Bounds on the spin states of a tetrahedron of two-orbital ions with 11 electrons

The cluster has eight orbitals and 11 electrons, with model parameters in eV:
- ions A, B, C and D: orbitals a and b at ε = 0, with b raised by 0.5; U = 1.5, J = 0.3
Each atom has Σ εᵢnᵢ + U Σ nᵢ↑nᵢ↓, plus Kanamori's (U − 5J/2)nᵢnⱼ − 2J Sᵢ·Sⱼ + J(c†ᵢ↑c†ᵢ↓cⱼ↓cⱼ↑ + h.c.) for each pair of its orbitals. The hopping −t Σσ (c†ᵢσ cⱼσ + h.c.) has t = 1.4 for A(a)–B(a), B(a)–C(a), C(a)–D(a), A(a)–D(a), A(a)–C(a) and B(a)–D(a); t = 0.7 for A(b)–B(b), B(b)–C(b), C(b)–D(b), A(b)–D(b), A(b)–C(b) and B(b)–D(b).

E(S) is this finite model's lowest energy with total spin S, measured from 11.6 eV, the rounded minimum without hopping. Which spin is lowest, and how much of the Hilbert space does a proof need?

Bounds are rounded outwards (lower ones down, upper ones up, after a tiny safety margin that can shift even round values). Differences and percentages come from the printed numbers.

Write n(s) for an atom with n electrons and spin s. The atomic multiplets used below are
- A, B, C and D: 1(1/2) at 0 and 0.5; 2(1) at 1.1; 2(0) at 1.417, 1.7 and 2.583; 3(1/2) at 3.5 and 4; 4(0) at 7

Sort the states of spin S into classes by the multiplet on each atom, merging classes that differ by a symmetry of the bond pattern. If a state's parts have lengths xₖ, then ⟨H⟩ ≥ Σ fₖxₖ² − 2Σ τₖₗxₖxₗ, where fₖ is class k's atomic energy and τₖₗ, for l < k, is the norm of the hopping between two classes. So this comparison matrix's lowest eigenvalue bounds E(S) from below. H also conserves the parity of the electron count in each of {A(a), B(a), C(a), D(a)} and {A(b), B(b), C(b), D(b)}, so each parity sector can have its own matrix, and E(S) is at least the least of their bounds. Numerically a lowest state lies in (odd, even) for S = 1/2, 3/2 and 5/2. There the matrix has 26 classes for S = 1/2, 16 classes for S = 3/2 and three classes for S = 5/2, of which the table lists the main ones. Hopping within a class lowers f by the amount shown.

class | A B C D | f | τ to earlier rows, S = 1/2 | τ to earlier rows, S = 3/2 | τ to earlier rows, S = 5/2 | x² at the bound, S = 5/2 | true weight
1 | 3(1/2) 3(1/2) 3(1/2) 2(1) | 1 | 1.83 within | 2.10 within | 2.10 within | 0.523 | 0.544
2 | 4(0) 3(1/2) 2(1) 2(0) | 1.417 | 0.747 to 1, 1.76 within | 0.747 to 1, 2.41 within | no such state | – | –
3 | 3(1/2) 3(1/2) 3(1/2) 2(0) | 1.6 | 2.10 to 1, 1.40 within | 1.69 to 1, 1.05 within | no such state | – | –
4 | 4(0) 3(1/2) 2(1) 2(1) | 1.6 | 3.34 to 1, 0.529 to 2, 1.97 within | 3.32 to 1, 0.591 to 2, 2.20 within | 3.64 to 1, 2.36 within | 0.477 | 0.456
5 | 3(1/2) 3(1/2) 3(1/2) 2(0) | 1.983 | 3.16 to 1, 1.65 to 3, 1.40 within | 2.70 to 1, 1.91 to 3, 1.35 within | no such state | – | –
6 | 4(0) 3(1/2) 2(1) 2(0) | 2.2 | 2.36 to 1, 0.264 to 2, 2.57 to 3, 0.700 to 4, 1.91 within | 2.36 to 1, 0.264 to 2, 2.62 to 3, 0.783 to 4, 2.09 within | no such state | – | –
7 | 4(0) 3(1/2) 2(1) 2(0) | 2.583 | 2.70 to 1, 0.180 to 2, 1.91 to 4, 2.57 to 5, 0.954 to 6, 1.42 within | 2.70 to 1, 0.180 to 2, 2.13 to 4, 2.62 to 5, 0.954 to 6, 1.89 within | no such state | – | –
8 | 4(0) 3(1/2) 2(0) 2(0) | 2.8 | 3.29 to 3, 0.857 to 6, 1.83 within | no such state | no such state | – | –
9 | 4(0) 3(1/2) 2(0) 2(0) | 3.183 | 2.70 to 3, 2.36 to 5, 1.65 to 6, 1.21 to 7, 1.35 to 8, 1.25 within | no such state | no such state | – | –
10 | 4(0) 3(1/2) 2(0) 2(0) | 3.4 | 0.229 to 2, 1.35 to 5, 0.826 to 7, 0.477 to 9, 2.41 within | no such state | no such state | – | –
11 | 4(0) 3(1/2) 3(1/2) 1(1/2) | 7 + 4 + 3.5 + 0.5 − 11.6 = 3.4 | 2.42 to 1, 0.561 to 2, 1.40 to 3, 2.42 to 4, 0.954 to 5, 1.98 to 6, 2.02 to 7, 1.40 to 8, 2.02 to 9, 0.990 to 10, 2.10 within | 1.98 to 1, 0.561 to 2, 1.40 to 3, 1.98 to 4, 0.954 to 5, 1.98 to 6, 2.02 to 7, 2.10 within | no such state | – | –
12 | 4(0) 3(1/2) 3(1/2) 1(1/2) | 7 + 4 + 4 − 11.6 = 3.4 | 0.857 to 1, 0.495 to 3, 1.58 to 4, 1.11 to 6, 0.783 to 8, 2.42 to 10, 2.80 within | 0.857 to 1, 0.495 to 3, 1.40 to 4, 1.40 to 6, 2.80 within | no such state | – | –
13 | 4(0) 4(0) 2(1) 1(1/2) | 4 | 0.264 to 2, 2.80 to 4, 1.40 to 6, 0.954 to 7, 2.97 to 11, 0.700 within | 0.264 to 2, 3.13 to 4, 1.40 to 6, 0.954 to 7, 2.97 to 11, 1.40 within | no such state | – | –
14 | 4(0) 4(0) 2(0) 1(1/2) | 4.6 | 2.42 to 6, 1.98 to 8, 0.954 to 9, 2.97 to 11, 1.21 to 13, 0.700 within | no such state | no such state | – | –
the rest | … | … | … | … | … | <0.0001 | <0.0001

With their entries unrounded, the whole matrices' lowest eigenvalues are at least −14.022, −11.570 and −4.572. Next, keep all states below a cut in f. Alone they give an upper bound. Keeping their coupling to the rest, whose own block is replaced by floors from its comparison matrix, gives a lower bound. For S = 5/2 the cuts keep 16, 56 and 56 of 56 states. The last row is a verified diagonalization, and the others took 3.3 s in all.

method | E(1/2) | E(3/2) | E(5/2)
classes by charge alone | ≥ −11.657 | ≥ −10.269 | ≥ −5.456
classes by multiplet | ≥ −14.022 | ≥ −11.570 | ≥ −5.249
classes by multiplet and parity | ≥ −14.022 | ≥ −11.570 | ≥ −5.249
cut at 1 eV | [−14.022, −1.847] | [−11.570, −1.719] | [−5.249, −1.599]
cut at 3 eV | [−8.600, −3.932] | [−5.671, −4.199] | [−4.314, −4.313]
cut at 6 eV | [−4.050, −4.049] | [−4.208, −4.207] | [−4.314, −4.313]
all states | [−4.0497, −4.0496] | [−4.2074, −4.2073] | [−4.3134, −4.3133]

For S = 5/2 the multiplet bound in the sector shown misses the last row's upper end by 0.2587 eV, or 6.0% of |E(5/2)|, which measures the gain from hopping. Making the true state's couplings between classes all negative changes nothing, so the slack comes from its parts not attaining the norms and floors. Finer classes needn't help: for S = 1/2 and 3/2, splitting the charge classes by multiplet lowers the bound. The ground state is a sextet, and the quartet is 105.9 to 106.1 meV higher. Given its upper bound, the rows down to the cut at 6 eV already exclude the other spins shown. Comparing the bounds by multiplet and parity with each other would wrongly favour S = 1/2.

With every hopping scaled, the bound by multiplet and parity and a numerical eigenvector give these brackets.

factor | E(1/2) | E(3/2) | E(5/2) | width/|E(5/2)|
0.25 | [−2.106, −0.572] | [−1.801, −0.541] | [−0.728, −0.500] | 46%
0.5 | [−5.888, −1.498] | [−4.829, −1.607] | [−2.222, −1.690] | 31%
1.5 | [−22.227, −6.982] | [−18.365, −7.049] | [−8.284, −7.108] | 17%
2 | [−30.450, −10.435] | [−25.172, −10.177] | [−11.322, −9.906] | 14%